A lower bound worked in full for singlet ozone (O₃) with O1–O2–O3 at 90°, (4e, 3o)

The model geometry, chosen for the singlet, is C2v, with these bond lengths in Å: O1–O2, O2–O3 1.23. Angle: O1–O2–O3 119°. From there the angle O1–O2–O3 is set to 90°. H is the Coulomb Hamiltonian of 4 electrons in the 3 natural orbitals of a ¹A₁ CASSCF/cc-pVDZ solution, with 10 inner orbitals (6 a₁, 4 b₂) kept full.

Orbitals (C2v labels; main atomic weights):
1 (b₁): π(O–O); O2 2p 76%, O1/O3 2p 23%
2 (a₂): nonbonding π; O1/O3 2p 100%
3 (b₁): π*(O–O); O1/O3 2p 75%, O2 2p 23%

With E_pq = Σ_σ a†_pσ a_qσ, and leaving out the constant energy of the nuclei and inner orbitals, H = Σ h_pq E_pq + ½ Σ (pq|rs)(E_pq E_rs − δ_qr E_ps). The integrals below, rounded to whole millihartrees (mEh), define this finite model, whose lower bounds say nothing about the continuum. Those not related to them by permutation symmetry are zero.
h₁₁ = −2245, h₂₂ = −1767, h₃₃ = −1720, h₁₃ = −32
(11|11) = 652, (22|22) = 553, (33|33) = 532, (11|22) = 422, (11|33) = 492, (22|33) = 527
(12|12) = 63, (13|13) = 109, (23|23) = 220
(11|13) = 122, (12|23) = −113, (13|22) = −73, (13|33) = −18

Enclose its lowest singlet energy E by a trial state and a certificate short enough to check.

Energy bounds are rounded outwards (lower ones down, upper ones up), and floors on eigenvalues are rounded down. Gaps come from the printed energies.

The determinant Φ with occupations |220⟩ has E₀ = 2h₁₁ + 2h₂₂ + (11|11) + (22|22) + 4(11|22) − 2(12|12) = −5257. These orthogonal functions have its spin:
E₃₂²Φ/2, with coupling to Φ (23|23) = 220, lies −2h₂₂ + 2h₃₃ − (22|22) + (33|33) − 4(11|22) + 4(11|33) + 2(12|12) − 2(13|13) = 261 above it
E₃₁²Φ/2, with coupling to Φ (13|13) = 109, lies −2h₁₁ + 2h₃₃ − (11|11) + (33|33) − 4(11|22) + 4(22|33) + 2(12|12) − 2(23|23) = 1036 above it
On Φ and these, H − E₀ has the lower triangle [0; 220, 261; 109, 63, 1036]. The coefficients 1, −0.55, −0.06 give E ≤ −5257 − 168.2399/1.3061 ≤ −5385.81. Full CI, which is numerically exact, gives E ≤ −5385.829, so the correlation energy E₀ − E is 128.829 mEh.

On 4 electrons, H is a sum over pairs of K = (h + h′)/3 + v, where h and h′ act on the pair's two electrons and v is their repulsion. A singlet has on average 3 singlet and 3 triplet pairs. Each costs at least K's lowest eigenvalue for its spin (the D condition). The normalized pair 11 has 2×(−2245)/3 + 652 = −844.7, and 12 has (−2245 − 1767)/3 + 422 ± 63. Here are K's blocks, as rounded lower triangles, each with a floor on its eigenvalues that was proved by exact elimination.
Singlet 11, 13, 22, 33: [−844.7; 157.4, −720.7; 63.0, −159.8, −625.0; 109.0, −40.5, 220.0, −614.7] ≥ −1010.0
Singlet 12, 23: [−852.3; −196.7, −415.3] ≥ −927.9
Triplet 12, 23: [−978.3; −29.3, −855.3] ≥ −985.0
Triplet 13: at least −938.7
So E ≥ −3×1010.0 − 3×985.0 = −5985.0, a gap of 465% of the correlation energy.

Holes give the Q condition. The full shell has the Fock elements F₁₁ = −2245 + 652 + 2×422 − 63 + 2×492 − 109 = 63, F₂₂ = −1767 + 553 + 2×422 − 63 + 2×527 − 220 = 401, F₃₃ = −1720 + 532 + 2×492 − 109 + 2×527 − 220 = 521 and F₁₃ = 39, and the energy tr(h + F) = −4747. Its 2 holes have −F for h and the same repulsion, and form one singlet pair.
Singlet 11, 13, 22, 33: [526.00; 117.38, 17.00; 63.00, −159.81, −249.00; 109.00, −80.61, 220.00, −510.00] ≥ −638.83
Singlet 12, 23: [21.00; −225.00, −175.00] ≥ −322.42
So E ≥ −4747 − 638.83 = −5385.83, which is exact but for rounding, since any state of one pair is allowed.